Classical spins with Dzyaloshinskii–Moriya and compass terms on the fcc lattice, with J₁, D₁ and K₂

The infinite fcc lattice consists of the integer points (x, y, z) with x + y + z even, with metric R² = x² + y² + z². Each site has a classical unit vector S in three dimensions, and each pair of class 1 has the energy J₁ S·S′ + D₁ n·(S×S′) and each pair of class 2 has the energy K₂(n·S)(n·S′). For the separation (x, y, z) from S to S′, n is the shortest integer vector along it.

class | R² | example | pairs per site
1 | 2 | (0,0,0) to (1,1,0) | 6
2 | 4 | (0,0,0) to (2,0,0) | 3

Bound the ground-state energy per site, E₀, for (J₁, D₁, K₂) = (6, 1, 2), (−2, 5, 1), (6, −2, −3) and (1, 5, 3).

Decimal bounds are rounded outwards (lower ones down, upper ones up). Gaps come from the printed bounds.

The Luttinger–Tisza method relaxes |S| = 1 on every site to ⟨|S|²⟩ = 1 on average. The energy is then a quadratic form in Fourier modes, so E₀ ≥ min λ(k), where λ is the lowest eigenvalue of Λ = ½ Σ M e^(ik·r), summed over the separations r, with M the matrix of a bond S·MS′. Here k·r = ux + vy + wz. The nonzero upper entries are
Λ(x,x) = 2J₁(cos u cos v + cos u cos w + cos v cos w) + K₂ cos 2u
Λ(x,y) = 2D₁(i cos u sin w + i cos v sin w)
Λ(x,z) = −2D₁(i cos u sin v + i sin v cos w)
Λ(y,y) = 2J₁(cos u cos v + cos u cos w + cos v cos w) + K₂ cos 2v
Λ(y,z) = 2D₁(i sin u cos v + i sin u cos w)
Λ(z,z) = 2J₁(cos u cos v + cos u cos w + cos v cos w) + K₂ cos 2w

Symmetric points of the zone, with some exact eigenvalues, are:
k₁ = (0°, 0°, 0°): 6J₁ + K₂ (×3)
k₂ = (180°, 0°, 0°): K₂ − 2J₁ (×3)
k₃ = (180°, 90°, 0°): −2J₁ − K₂, K₂ − 2J₁ (×2)
k₄ = (90°, 90°, 90°): −K₂ (×3)

For (6, 1, 2), the largest singular value of M is √38 in class 1 and 2 in class 2, so term by term E₀ ≥ −6·√38 − 3·2 ≥ −42.99.
In floating point, λ = 38, −10, −14, −2 at the symmetric points. The least found is −14, at k₃. A grid of N steps along each reciprocal period misses at most B(2π/N)²/8, where B sums bounds on Λ's second derivatives in those phases. With B = 72, the grids N = 8, 64, 8192 (refined only where needed, in interval arithmetic) each have the least λ = −14, and so prove E₀ ≥ −19.6, −14.087, −14.0001, in 0.5 s.
Collinear spins with periods (2,0,0), (0,2,0), (1,1,2), pointing along [0,0,1] at (0,0,0), (1,0,1); [0,0,−1] at (1,1,0), (0,1,1), have energies per site, coupling by coupling, of (−12, 0, −2) and E = −14. So −14.0001 ≤ E₀ ≤ −14. Relative to the size of the upper bound, the gaps were 207% (terms) and 0.00071% (Luttinger–Tisza, all from the grid and rounding).

For (−2, 5, 1), the largest singular value of M is √54 in class 1 and 1 in class 2, so term by term E₀ ≥ −6·√54 − 3·1 ≥ −47.10.
Here λ = −11, 5, 3, −1 at the symmetric points. The least found is −24.5407, at k = (68.2°, 0°, 0°). With B = 81, the grids N = 8, 64, 8192 have the least λ = −24.2352, −24.5391, −24.54066, and so prove E₀ ≥ −30.5, −24.637, −24.5407, in 2 s.
Coplanar spins, optimized in the 5-site cell with periods (1,1,0), (1,−1,0), (1,0,5) (directions not listed), have energies (−6.4721, −19.0211, 1) and E ≤ −24.4932. Coplanar spins at azimuth k·r on the site at r, with k = (0°, 0°, −68.2°), all at polar angle 90° (as whenever none is given), turning right-handedly about (0,0,1) and averaged over a common phase, have energies (−6.9709, −18.5697, 1) and E ≤ −24.5406. So −24.5407 ≤ E₀ ≤ −24.5406. The gaps were 92% (terms) and 0.00041% (Luttinger–Tisza, all from the grid and rounding).

For (6, −2, −3), the largest singular value of M is √44 in class 1 and 3 in class 2, so term by term E₀ ≥ −6·√44 − 3·3 ≥ −48.80.
Here λ = 33, −15, −15, 3 at the symmetric points. The least found is −16.2982, at k = (161.6°, 0°, 0°). With B = 87, the grids N = 8, 64, 8192 have the least λ = −15.1924, −16.2888, −16.2982, and so prove E₀ ≥ −22.0, −16.394, −16.2983, in 0.9 s.
Coplanar spins, optimized in the 7-site cell with periods (1,1,0), (1,−1,0), (1,0,7) (directions not listed), have energies (−9.62325, −3.47107, −3) and E ≤ −16.0943. Coplanar spins with k = (161.6°, 0°, 0°), turning right-handedly about (1,0,0) and averaged over a common phase, have energies (−10.7730, −2.5252, −3) and E ≤ −16.2982. So −16.2983 ≤ E₀ ≤ −16.2982. The gaps were 199% (terms) and 0.00061% (Luttinger–Tisza, all from the grid and rounding).

For (1, 5, 3), the largest singular value of M is √51 in class 1 and 3 in class 2, so term by term E₀ ≥ −6·√51 − 3·3 ≥ −51.85.
Here λ = 9, 1, −5, −3 at the symmetric points. The least found is −16.1006, at k = (72°, 72°, 0°). With B = 78, the grids N = 8, 64, 8192 have the least λ = −15.9046, −16.0940, −16.1006, and so prove E₀ ≥ −22.0, −16.188, −16.1007, in 3 s. The eigenvector there is elliptical, with axis ratio 0.86.
Coplanar spins, optimized in the 5-site cell with periods (1,0,1), (0,2,0), (−2,1,3) (directions not listed), have energies (1.4185, −17.4638, 0.0134) and E ≤ −16.0319. So −16.1007 ≤ E₀ ≤ −16.0319. The gaps were 223% (terms) and 0.43% (Luttinger–Tisza).